Bose–Hubbard model on the honeycomb bilayer at fixed chemical potential: moment bootstrap

Each site of the infinite honeycomb bilayer (one layer directly above the other) holds any number of bosons, n = b†b. A site has 3 in-plane bonds and 1 interlayer bond.
H = −Σ_in-plane (b_i†b_j + h.c.) − Σ_interlayer (b_i†b_j + h.c.) + 8 Σ n_i(n_i − 1) − 16 Σ n_i.
Bound e, the lowest energy per site over all particle numbers.

Bounds and proved ranges are rounded outwards (lower ends down, upper ends up). Gaps come from the rounded bounds.

For a first lower bound, dropping (b_i − b_j)†(b_i − b_j) ≥ 0 from every bond leaves 8n(n − 1) − 20n on each site. For n = 0, 1, 2, … this convex function starts 0, −20, −24, −12, 16, so e ≥ −24.

Trial states give the upper bounds −19.148 from a mean-field product with ⟨n⟩ = 1.63 and |⟨b⟩| = 1.04; −19.244 from a product of clusters of 4 sites.

The bootstrap works with the moments of a large periodic lattice's ground state, which stays a ground state when averaged over the space group, complex conjugation and the global phase. Let 1 be a neighbour of site 0 across an in-plane bond and 2 be a neighbour across an interlayer bond, and average over the choices. Then
e = −16⟨n⟩ + 8⟨b†²b²⟩ − 3⟨b₀†b₁⟩ − ⟨b₀†b₂⟩.
Minimizing this under constraints that the ground state obeys gives a lower bound. For any operators O, the matrix ⟨O†O′⟩ is positive (positivity), and ⟨[H, O]⟩ = 0 (stationarity). As no O can lower the energy, the matrix G(O, O′) = ½⟨O†[H, O′] + O′†[H, O]⟩ is positive too (stability). For example,
G(b, b) = 16⟨n⟩ − 16⟨b†²b²⟩ + 3⟨b₀†b₁⟩ + ⟨b₀†b₂⟩
G(b†, b†) = −16 + 16⟨n⟩ + 16⟨b†²b²⟩ − 3⟨b₀†b₁⟩ − ⟨b₀†b₂⟩
G(n, n) = 3⟨b₀†b₁⟩ + ⟨b₀†b₂⟩
G(b², b²) = 16⟨b†²b²⟩ − 32⟨b†³b³⟩ + 6⟨b₀†²b₀b₁⟩ + 2⟨b₀†²b₀b₂⟩
G(b†b², b†b²) = −32⟨b†³b³⟩ − 16⟨b†⁴b⁴⟩ + 6⟨b₀†²b₀b₁⟩ + 2⟨b₀†²b₀b₂⟩ + 3⟨b₀†³b₀²b₁⟩ + ⟨b₀†³b₀²b₂⟩
G(b†², b†²) = −32 + 128⟨n⟩ + 176⟨b†²b²⟩ + 32⟨b†³b³⟩ − 12⟨b₀†b₁⟩ − 4⟨b₀†b₂⟩ − 6⟨b₀†²b₀b₁⟩ − 2⟨b₀†²b₀b₂⟩
G(b, b†b²) = −16⟨b†³b³⟩ + 3⟨b₀†²b₀b₁⟩ + ⟨b₀†²b₀b₂⟩

The first rung is positivity for the operators 1, b₀², b₀³, and b, b† and n on site 0 and its 4 neighbours. Later rungs add stationarity and stability, which grow with the moments in use, and these groups of operators with their adjoints (not counting any that the first rung has):
hops (8 operators): b_i†b_j, n_j on bonds at site 0
far (48 operators): b within three steps
two-step (30 operators): b_i†b_k for two-step paths that contain site 0
cubics (42 operators): b_i, n_i b_i, n_i b_j, b_i†b_j² on the hops' bonds
pairs (17 operators): b_i², b_i b_j there
quartics (25 operators): b_i†²b_i², b_i†²b_i b_j, n_i n_j there
integers: ⟨O†(n₀ − m)(n₀ − m − 1)O′⟩ is positive, for m = 0…3 and O of degree 2 or less
Each dual certificate is checked in interval arithmetic. Its residual is controlled by a priori bounds ⟨b†ᵏbᵏ⟩ ≤ 2.3, 2.9, 2.4, 1.1, … for k = 1, 2, …, which follow from G(bᵏ, bᵏ) ≥ 0.

Each row keeps the earlier constraints. Where there was a choice, the first column shows the gap that each candidate would leave, and the best was taken. Gaps to −19.244 are relative to the size of the best trial state's hopping energy, which is 4.37.
gap if added | added | moments | largest matrix | e ≥ | gap | seconds (other candidates excluded)
– | first rung | 11 | 6 | −24.501 | 120% | 0.02
– | stationarity and stability | 18 | 6 | −24.501 | 120% | 0.03
hops 30%, far 120%, two-step 71%, cubics 46%, pairs 120%, quartics 75%, integers 109% | hops | 74 | 14 | −20.541 | 30% | 0.05
far 30%, two-step 24%, cubics 25%, pairs 26%, quartics 18%, integers 30% | quartics | 171 | 39 | −20.036 | 18% | 0.2
far 18%, two-step 14%, cubics 18%, pairs 18%, integers 15% | two-step | 337 | 69 | −19.862 | 14% | 0.4
far 14%, cubics 14%, pairs 14%, integers 12% | integers | 358 | 69 | −19.773 | 12% | 0.4
far 12%, cubics 11%, pairs 12% | cubics | 519 | 69 | −19.720 | 11% | 1
far 9.1%, pairs 11% | far | 871 | 69 | −19.643 | 9.1% | 3
– | pairs | 871 | 69 | −19.643 | 9.1% | 3
The last rung has 104 stationarity equations. Its gap is 25% without stability, 14% without quartics, 13% without hops, 12% without cubics, 11% without integers, 11% without two-step, 11% without far, 9.4% without stationarity and still 9.1% without pairs.

Some optimal moments of the first and last rungs follow. They are uncertified, and quantities at an optimum use their unrounded values. Extremizing a moment on the last rung, with the energy held below the best trial state's, proves a range for it. A dash marks a first-rung moment that isn't in e.
moment | first rung | last rung | proved range
⟨n⟩ | 1.75 | 1.66 | 1.47 to 1.81
⟨b†²b²⟩ | 1.31 | 1.43 | 1.03 to 1.76
⟨b₀†b₁⟩ | 1.75 | 1.14 | 0.89 to 1.26
⟨b₀†b₂⟩ | 1.75 | 1.14 | 0.63 to 1.31
⟨n₀n₁⟩ | – | 2.68 | 2.10 to 3.20
⟨b†³b³⟩ | – | 0.31 | 0.13 to 0.50
At the last optimum, G(b, b†b²)² ≤ G(b, b) G(b†b², b†b²) reads 0.685² ≤ 8.24 × 2.78. The density is strictly between 1 and 2, which excludes a Mott insulator of integer filling. In all, −19.643 ≤ e ≤ −19.244. Fitted to the last rung's moments, the operator A ≈ b₀ + 1.37n₀b₀ − 0.8 Σ_in-plane b_j − 0.83 Σ_interlayer b_j + 0.3n₀ Σ_in-plane b_j + 0.32n₀ Σ_interlayer b_j − 0.29 Σ_in-plane n_j b_j − 0.25 Σ_interlayer n_j b_j has ⟨A†A⟩ = 0.066 before rounding, against 1.7 for its first term alone, so its square is a nearly tight constraint.

With stationarity, stability, hops, quartics and two-step added, at other chemical potentials:
coefficient of Σ n | e ≥ | trial state's e | ⟨n⟩
−8 | −8.93 | −8.51 | 0.87 to 1.28
−12 | −13.76 | −13.30 | 1.09 to 1.57
−20 | −27.00 | −26.32 | 1.63 to 2.10
−24 | −35.10 | −34.40 | 1.89 to 2.35